Levels of a power-law potential in two dimensions, bounded by its classical partition function

In the continuum in two dimensions, H = −∇² + V(r) (ħ = 1, mass ½), with V(r) = r^(1/4). Bound the lowest level E for |m| = 0, 1, 2, 4, 6, 7 and 10, from integrals of the Boltzmann factor e^(−tV). Errors, in brackets, are relative to the kinetic energy.

Bounds are rounded outwards (lower ones down, upper ones up). Errors come from the printed numbers, unless stated otherwise.

Dividing out r^|m| makes each of these levels a ground state in D = 2 + 2|m| dimensions. There the classical partition function is Z = cJ/t^(D/2), with J = ∫r^(D−1) e^(−tV) dr and c = 2^(1−D)/Γ(D/2). Golden–Thompson gives e^(−tE) ≤ Z for every t (Symanzik's bound). One can instead bound the kinetic energy by the density's entropy (log-Sobolev), and then use Gibbs' variational principle. That raises the bound to E ≥ (D ln(e/2) − ln Z)/t, which is exact for an oscillator. For comparison, Hardy's inequality gives E ≥ min[V + 0.25(D − 2)²/r²]. From above, ψ = e^(−tV/2) has the energy ⟨V⟩ + 0.25t²⟨V′²⟩, where V′ = 0.25/r^(3/4). Integrals are enclosed in interval arithmetic, and errors are measured from the middle of a validated node count's interval.

For m = 0, D = 2, c = 1/2, J = 4Γ(8)/t⁸ and 1.3372 < E < 1.3373, with a kinetic energy near 0.149.
- Symanzik, at t = 7.6: J ≈ 0.001811 and ln Z ≈ −9.035, so E ≥ 1.188 (100%).
- Log-Sobolev, at t = 7.1: J ≈ 0.0031219, so tE is at least about 0.6137 + 8.4226, and E ≥ 1.272 (44%). Numerically, Gibbs' step causes 90% of the unrounded error.
- The trial state, at t = 4.1: ⟨V⟩ ≈ 1.9512 and ⟨V′²⟩ ≈ 0.0589051, so E ≤ 2.199 (578%).

The log-Sobolev bound in the other sectors:
|m| | c | t | J | ln Z | lower
1 | 1/8 | 12 | 0.000028292 | −17.5222 | 1.562 (25%)
2 | 1/64 | 15 | 6.1428×10⁻⁶ | −24.2833 | 1.741 (18%)
4 | 1/12288 | 23 | 2.7703×10⁻⁸ | −42.4956 | 1.981 (10%)
6 | 1/5898240 | 29 | 6.4782×10⁻⁹ | −58.0161 | 2.148 (7.8%)
7 | 1/165150720 | 32 | 3.7128×10⁻⁹ | −66.0597 | 2.217 (7.0%)
10 | 1/7610145177600 | 41 | 1.0021×10⁻⁹ | −91.2310 | 2.389 (5.1%)

The other two lower bounds, the trial state's upper bound, and the true level with its uncertified kinetic energy:
|m| | Hardy | Symanzik | trial state | E between | ⟨T⟩
1 | 1.417 (106%) | 1.460 (82%) | 1.962 (198%) | 1.6068 and 1.6069 | 0.179
2 | 1.653 (62%) | 1.627 (75%) | 2.022 (125%) | 1.7755 and 1.7756 | 0.197
4 | 1.928 (34%) | 1.850 (69%) | 2.157 (69%) | 2.0041 and 2.0042 | 0.223
6 | 2.110 (24%) | 2.007 (66%) | 2.283 (48%) | 2.1667 and 2.1668 | 0.241
7 | 2.184 (20%) | 2.071 (66%) | 2.337 (41%) | 2.2343 and 2.2344 | 0.248
10 | 2.364 (15%) | 2.232 (64%) | 2.482 (30%) | 2.4027 and 2.4028 | 0.267

Hardy beats Symanzik for |m| = 2, 4, 6, 7 and 10, but never beats log-Sobolev here.